Temple's inequality by Wick ordering in two dimensions

(a) A particle in two dimensions has H = −∇² + V with V = x⁴/4 + 2x²y² + y⁴/10 + 4x² (ħ²/2m = 1). E₀ is its lowest energy. Enclose E₀ from the mean and variance of H in a Gaussian.
(b) As in (a), with V = x⁴/4 + 2x²y² + y⁴/10 + 4x² + 4y².

Bounds are rounded outwards (lower ones down, upper ones up), and energy variances are rounded up. Gaps and percentages come from the rounded numbers as printed.

(a) The ground state is unchanged by every reversal of coordinates that keeps V; let E₁ be the next such level. With V₀ = 4x² + 9y²/16,
  V − V₀ = x⁴/4 + (1/10)(y² − 45/16)² + 2x²y² − 405/512
V₀'s first such excited state is the one that grows as y² times its Gaussian, at 2 + 3/4 + 3/2 + 3/2 = 23/4, so E₁ ≥ 23/4 − 405/512 > 49/10 = ρ. If E₁ ≥ ρ, then (H − E₀)(H − ρ) ≥ 0, so a state of mean energy η < ρ and variance σ² gives Temple's bounds η − σ²/(ρ − η) ≤ E₀ ≤ η.

If a Gaussian φ² gives x the variance α, the Wick powers :x²: = x² − α, :x³: = x³ − 3αx and :x⁴: = x⁴ − 6αx² + 3α² are orthogonal, with ⟨(:xⁿ:)²⟩ = n!αⁿ. Mixed powers are their products. In them, the constant term of Hφ/φ is η and the rest gives σ².

Take φ = e^(−x² − y²/2), with variances (1/4, 1/2). Then
  Hφ/φ = x⁴/4 + 2x²y² + y⁴/10 − y² + 3
    = (1/4):x⁴: + 2:x²y²: + (1/10):y⁴: + (11/8):x²: − (1/5):y²: + 919/320
  σ² = (1/4)²(3/32) + 2²(1/16) + (1/10)²(3/2) + (11/8)²(1/8) + (1/5)²(1/2) ≤ 0.528
with 47% of that from :x²y²:. So η = 919/320 and E₀ ≥ 919/320 − 0.528/(49/10 − 919/320) > 2.611.

Take φ = e^(−9x²/8 − y²/2), with variances (2/9, 1/2). Then
  Hφ/φ = x⁴/4 + 2x²y² + y⁴/10 − 17x²/16 − y² + 13/4
    = (1/4):x⁴: + 2:x²y²: + (1/10):y⁴: + (13/48):x²: − (23/90):y²: + 769/270
  σ² = (1/4)²(128/2187) + 2²(4/81) + (1/10)²(3/2) + (13/48)²(8/81) + (23/90)²(1/2) ≤ 0.257
with 77% of that from :x²y²:. So η = 769/270 and E₀ ≥ 769/270 − 0.257/(49/10 − 769/270) > 2.722.

So 2.722 ≤ E₀ ≤ 2.849, a gap of 4.5% of the zero-point energy. Numerically (uncertified) E₀ ≈ 2.8211. On the same scale the lower bounds 2.611 and 2.722 miss it by 7.4% and 3.5%, and the upper bounds 2.872 and 2.849 by 1.8% and 0.99%.

(b) With V₀ = 4x² + 4y²,
  V − V₀ = x⁴/4 + y⁴/10 + 2x²y²
V₀'s first such excited state is the one that grows as x² times its Gaussian, at 2 + 2 + 4 + 4 = 12, so E₁ ≥ 12 = ρ.

Take φ = e^(−x² − y²), with variances (1/4, 1/4). Then
  Hφ/φ = x⁴/4 + 2x²y² + y⁴/10 + 4
    = (1/4):x⁴: + 2:x²y²: + (1/10):y⁴: + (7/8):x²: + (13/20):y²: + 1341/320
  σ² = (1/4)²(3/32) + 2²(1/64) + (1/10)²(3/32) + (7/8)²(1/8) + (13/20)²(1/8) ≤ 0.218
with 44% of that from :x²:. So η = 1341/320 and E₀ ≥ 1341/320 − 0.218/(12 − 1341/320) > 4.1627.

Take φ = e^(−11x²/10 − 11y²/10), with variances (5/22, 5/22). Then
  Hφ/φ = x⁴/4 + 2x²y² + y⁴/10 − 21x²/25 − 21y²/25 + 22/5
    = (1/4):x⁴: + 2:x²y²: + (1/10):y⁴: − (49/1100):x²: − (137/550):y²: + 40421/9680
  σ² = (1/4)²(1875/29282) + 2²(625/58564) + (1/10)²(1875/29282) + (49/1100)²(25/242) + (137/550)²(25/242) ≤ 0.054
with 79% of that from :x²y²:. So η = 40421/9680 and E₀ ≥ 40421/9680 − 0.054/(12 − 40421/9680) > 4.1688.

So 4.1688 ≤ E₀ ≤ 4.1758, a gap of 0.17% of the zero-point energy. Numerically (uncertified) E₀ ≈ 4.17238. On the same scale the lower bounds 4.1627 and 4.1688 miss it by 0.23% and 0.086%, and the upper bounds 4.1907 and 4.1758 by 0.44% and 0.082%.